Frustrating spins 3/2 on a 5-site fragment of the triangular lattice

All 5 sites have spin s = 3/2. H = Σ J Sᵢ·Sⱼ over 5 bonds:
J = 2 on 1–4
J = 1 on 1–3, 2–5, 4–5
J = x on 3–4
As x rises from 0, bound the first point x* at which the ground state's total spin changes.

Bounds are rounded outwards (lower ones down, upper ones up), and the intercepts and slopes of the states' lines are rounded up. Percentages come from the printed bounds.

Write H = A + xB. For x ≤ 0, Lieb–Mattis applies to the sublattices {1,5} and {2,3,4}, of spins 2×3/2 = 3 and 3×3/2 = 9/2, so S = 3/2. Let E be the lowest energy with S = 3/2, and F that of the other 7 sectors. Certified diagonalization (<0.1 s) gives, at x = 0:
S | multiplets | energy ≥ | slope ⟨B⟩ ≤
1/2 | 20 | −13.782 | 1.569
3/2 | 34 | −14.664 | 2.100
5/2 | 36 | −12.920 | 1.918
7/2 | 30 | −10.410 | 1.668
9/2 | 20 | −7.113 | 1.353
The 3 sectors left out have energy ≥ −2.716.

Split B into solvable pieces:
  S₃·S₄ ≥ −(3/2)×(3/2 + 1) = −3.75
So B ≥ −3.75. By Weyl, F ≥ −13.782 − 3.75x while E's state at x = 0 gives E ≤ −14.663 + 2.1x, so x* ≥ 0.881/5.85 ≥ 0.150.

E and F are concave, so they lie above their chords and below their states' lines ⟨A⟩ + x⟨B⟩. The spin holds while one of E's lines is under F's chords, and has changed once one of F's lines is under E's chords. A coarse scan first finds the spin changed at x = 1, so start there.
x = 1: E ≥ −12.967 with line −13.502 + 0.537x, and F ≥ −13.266 (S = 1/2) with line −12.527 − 0.738x.
  −14.663 + 2.1x minus F's chord is −0.881 at 0 and 0.703 at 1, so x* ≥ 1×0.881/1.584 ≥ 0.55.
  −12.527 − 0.738x minus E's chord is 2.137 at 0 and −0.298 at 1, so x* ≤ 1×2.137/2.435 ≤ 0.88.
x = 0.7: E ≥ −13.312 with line −14.423 + 1.589x, and F ≥ −13.156 (S = 1/2) with line −13.172 + 0.025x.
  [0, 0.7] is safe: at worst, at 0.7, −13.310 < −13.156.
  −14.423 + 1.589x minus F's chord is −0.1547 at 0.7 and 0.432 at 1, so x* ≥ 0.7 + 0.3×0.1547/0.5867 ≥ 0.779.
  −13.172 + 0.025x minus E's chord is 0.1575 at 0.7 and −0.18 at 1, so x* ≤ 0.7 + 0.3×0.1575/0.3375 ≤ 0.840.
x = 0.87: E ≥ −13.077 with line −14.056 + 1.126x, and F ≥ −13.191 (S = 1/2) with line −12.82 − 0.424x.
  −14.423 + 1.589x minus F's chord is −0.1547 at 0.7 and 0.15043 at 0.87, so x* ≥ 0.7 + 0.17×0.1547/0.30513 ≥ 0.786.
  −12.82 − 0.424x minus E's chord is 0.1952 at 0.7 and −0.11188 at 0.87, so x* ≤ 0.7 + 0.17×0.1952/0.30708 ≤ 0.809.
x = 0.8: E ≥ −13.1637 with line −14.2459 + 1.353x, and F ≥ −13.1667 (S = 1/2) with line −12.9714 − 0.2438x.
  −14.2459 + 1.353x minus F's chord is −0.1428 at 0.7 and 0.0032 at 0.8, so x* ≥ 0.7 + 0.1×0.1428/0.146 ≥ 0.7978.
  −12.9714 − 0.2438x minus E's chord is 0.16994 at 0.7 and −0.00274 at 0.8, so x* ≤ 0.7 + 0.1×0.16994/0.17268 ≤ 0.7985.

So 0.7978 ≤ x* ≤ 0.7985. The width is 0.088% of the lower end, and Weyl's bound reached 19% of that end. To first order in x, S = 1/2 would cross at (−13.782 + 14.664)/(2.1 − 1.569) ≈ 1.66. Classical spins start to cant near 0.667. Further diagonalization finds a ground state with S = 1/2 at x = 0.801, 1 and 1.5; S = 3/2 at x = 2, 3, 5 and 10.